Two-mode Dicke model of 4 + 10 qubits

Qubits with Pauli matrices X, Y, Z form groups of N = 4 and 10, and Σₛ sums over group s. They couple to two untruncated modes through q = a + a†, q′ = b + b† and yₛ = ΣₛXᵢ/√Nₛ. In units of a's quantum,
H = a†a + b†b + 0.5Σ₁Zᵢ + Σ₂Zᵢ + 0.3qy₁ + 0.25qy₂ + 0.3q′y₂.
Enclose the ground energy E over all spin sectors, and ⟨q²⟩.

Bounds and percentage ranges are rounded outwards (lower ends down, upper ends up), and product states' energies are rounded up. Gaps and percentage errors come from the printed numbers.

With |A|² = A†A, a†a = |a − a†|²/4 + q²/4 − 1/2, so the commuting coordinates x = (q, q′, y₁, y₂) have the potential xᵀKx/4, with K = [1, 0, 0.6, 0.5; 0, 1, 0, 0.6; 0.6, 0, 0, 0; 0.5, 0.6, 0, 0]. The qubits' splittings are Δ = 1, 2. If each group were an oscillator (Holstein–Primakoff), the squared frequencies would be the eigenvalues of diag(1, 1, 1, 2)(K + diag(0, 0, 1, 2)), so z⁴ − 7z³ + 13.42z² − 8.76z + 1.5992 = 0 and z ≈ 0.299, 0.796, 1.54, 4.37. The unrounded roots estimate E as (Σ√z − 5)/2 − 12 ≈ −12.11553. A product state with ⟨X⟩ = 0, 0, and each mode in its best Gaussian state, gives E ≤ −12.00000. Ritz's method on 19305 permutation-symmetric states about it gives E ≤ −12.11250, a gain of C ≈ 0.113.

From below, subtract |A|²/4 for one operator A on each mode and each qubit, as if the ground state were a Gaussian in x.
For a: A = (a − a†) + 0.911q − 0.042q′ + 0.329y₁ + 0.18y₂. Its commutator leaves (0.911 − 1)/2 = −0.0445.
For b: A = (b − b†) − 0.042q + 0.953q′ + 0.012y₁ + 0.209y₂. Its commutator leaves (0.953 − 1)/2 = −0.0235.
For a qubit of group 1: A = −icY + 1.024(X − y₁/√4) + (0.319q + 0.012q′ + 0.968y₁ − 0.021y₂)/√4. Its own X has the weight 1.024 + (0.968 − 1.024)/4 = 1.01, so c = 1/1.01 ≈ 0.99010 makes the commutator supply 0.5Z. In the sum over the group, Σ(X − y/√N)² = N − y² and its cross terms cancel, so the group costs 4(c² + 1.024²)/4 ≤ 2.02888.
For a qubit of group 2: A = −icY + 1.421(X − y₂/√10) + (0.252q + 0.293q′ − 0.03y₁ + 1.393y₂)/√10. Its own X has the weight 1.421 + (1.393 − 1.421)/10 = 1.4182, so c = 2/1.4182 ≈ 1.410238, and the cost is 10(c² + 1.421²)/4 ≤ 10.02004.
Let W's rows be the linear forms in x that end each A. What is left of K is
K + diag(0, 0, 1.024², 1.421²) − WᵀW = [0.00305, 0.000624, −0.000447, 0.000461; 0.000624, 0.004034, −0.000444, 0.000486; −0.000447, −0.000444, 0.002267, 0.00039; 0.000461, 0.000486, 0.00039, 0.00227].
That is positive semidefinite, with the nonzero pivots 0.0031, 0.0039, 0.0022, 0.0020, so E ≥ −0.0445 − 0.0235 − 2.02888 − 10.02004 = −12.11692.

With more digits, and with parts of W left out:
restriction | lower bound | gap/C | time
no x in the modes' A (adiabatic) | −13.001 | 7.9 | 20 ms
W diagonal | −13.091 | 8.7 | 20 ms
no q or q′ in the qubits' A | −12.274 | 1.4 | 20 ms
no y in the modes' A | −12.190 | 0.69 | 20 ms
no restriction | −12.11346 | 0.0085 | 20 ms
The oscillator estimate is too low by 1.8% to 2.7% of C.

Re-optimized squares give H + 0.01q² ≥ −12.10057 and H − 0.01q² ≥ −12.12683. Subtracting E ≤ −12.1125 and dividing shows 1.193 ≤ ⟨q²⟩ ≤ 1.433 in the ground state, where a's vacuum has 1.

With one thing changed, and C taken afresh in each row:
change | product state's ⟨X⟩ | its energy | oscillator estimate | E | gap/C
mode–qubit couplings × 0.25 | 0, 0 | −12.0000000 | −12.0060443 | [−12.0060411, −12.0060389] | 3.6e-4
× 0.5 | 0, 0 | −12.000000 | −12.024883 | [−12.024815, −12.024786] | 0.0012
× 0.75 | 0, 0 | −12.00000 | −12.05910 | [−12.05867, −12.05847] | 0.0034
× 1.5 | 0.694, 0.377 | −12.138 | unstable | [−12.461, −12.396] | 0.25
× 2 | 0.945, 0.8 | −14.712 | unstable | [−14.980, −14.782] | 2.8
each N × 4 | 0, 0 | −48.00000 | −48.11553 | [−48.11499, −48.11469] | 0.0026
each N × 20 | 0, 0 | −240.000000 | −240.115526 | [−240.115418, −240.115355] | 5.5e-4